Frustrating spins 1 on a strip of 4 edge-sharing triangles

All 6 sites have spin s = 1. H = Σ J Sᵢ·Sⱼ over 9 bonds:
J = 2 on 2–4, 3–5
J = 1 on 1–2, 2–3, 4–5, 5–6
J = x on 1–3, 3–4, 4–6
As x rises from 0, bound the first point x* at which the ground state's total spin changes.

Bounds are rounded outwards (lower ones down, upper ones up), and the intercepts and slopes of the states' lines are rounded up. Percentages come from the printed bounds.

Write H = A + xB. For x ≤ 0, Lieb–Mattis applies to the sublattices {1,3,4,6} and {2,5}, of spins 4×1 = 4 and 2×1 = 2, so S = 2. Let E be the lowest energy with S = 2, and F that of the other 6 sectors. Certified diagonalization (<0.1 s) gives, at x = 0:
S | multiplets | energy ≥ | slope ⟨B⟩ ≤
0 | 15 | −9.640 | 0.146
1 | 36 | −10.166 | 1.325
2 | 40 | −10.768 | 2.595
3 | 29 | −7.943 | 2.509
4 | 15 | −3.974 | 2.536
5 | 5 | 1.354 | 2.756
The one sector left out has energy ≥ 7.999.

Split B into solvable pieces, with S(…) summing spins:
  0.5 S₃·S(1,4) ≥ −0.5×1×(2 + 1) = −1.5; likewise S₄·S(3,6)
  0.5 S₁·S₃ ≥ −0.5×1×(1 + 1) = −1; likewise S₄·S₆
Pairs in several pieces get their full J: 2×0.5 = 1 on 1–3, 3–4 (and pairs equivalent by symmetry). So B ≥ −2×1.5 − 2×1 = −5. By Weyl, F ≥ −10.166 − 5x while E's state at x = 0 gives E ≤ −10.767 + 2.595x, so x* ≥ 0.601/7.595 ≥ 0.0791.

E and F are concave, so they lie above their chords and below their states' lines ⟨A⟩ + x⟨B⟩. The spin holds while one of E's lines is under F's chords, and has changed once one of F's lines is under E's chords. A coarse scan first finds the spin changed at x = 0.5, so start there.
x = 0.5: E ≥ −9.565 with line −10.617 + 2.105x, and F ≥ −9.975 (S = 0) with line −9.191 − 1.565x.
  −10.767 + 2.595x minus F's chord is −0.601 at 0 and 0.5055 at 0.5, so x* ≥ 0.5×0.601/1.1065 ≥ 0.27.
  −9.191 − 1.565x minus E's chord is 1.577 at 0 and −0.4085 at 0.5, so x* ≤ 0.5×1.577/1.9855 ≤ 0.40.
x = 0.3: E ≥ −10.017 with line −10.732 + 2.386x, and F ≥ −9.874 (S = 1) with line −10.04 + 0.558x.
  [0, 0.3] is safe: at worst, at 0.3, −10.016 < −9.874.
  −10.732 + 2.386x minus F's chord is −0.1422 at 0.3 and 0.436 at 0.5, so x* ≥ 0.3 + 0.2×0.1422/0.5782 ≥ 0.349.
  −10.04 + 0.558x minus E's chord is 0.1444 at 0.3 and −0.196 at 0.5, so x* ≤ 0.3 + 0.2×0.1444/0.3404 ≤ 0.385.
x = 0.4: E ≥ −9.784 with line −10.691 + 2.269x, and F ≥ −9.837 (S = 0) with line −9.354 − 1.204x.
  −10.691 + 2.269x minus F's chord is −0.1363 at 0.3 and 0.0536 at 0.4, so x* ≥ 0.3 + 0.1×0.1363/0.1899 ≥ 0.3717.
  −10.04 + 0.558x minus E's chord is 0.1444 at 0.3 and −0.0328 at 0.4, so x* ≤ 0.3 + 0.1×0.1444/0.1772 ≤ 0.3815.
x = 0.375: E ≥ −9.8411 with line −10.7039 + 2.3012x, and F ≥ −9.8408 (S = 1) with line −9.9536 + 0.3011x.
  [0.3, 0.375] is safe: at worst, at 0.375, −9.8409 < −9.8408.
  −10.7039 + 2.3012x minus F's chord is −0.00015 at 0.375 and 0.05358 at 0.4, so x* ≥ 0.375 + 0.025×0.00015/0.05373 ≥ 0.3750.
  −9.9536 + 0.3011x minus E's chord is 0.0004125 at 0.375 and −0.04916 at 0.4, so x* ≤ 0.375 + 0.025×0.0004125/0.0495725 ≤ 0.3753.

So 0.3750 ≤ x* ≤ 0.3753. The width is 0.080% of the lower end, and Weyl's bound reached 21% of that end. To first order in x, S = 0 would cross at (−9.64 + 10.768)/(2.595 − 0.146) ≈ 0.461. Classical spins start to cant near 0.431. Further diagonalization finds a ground state with S = 1 at x = 0.376; S = 0 at x = 0.5, 1, 1.5, 2, 3, 5 and 10.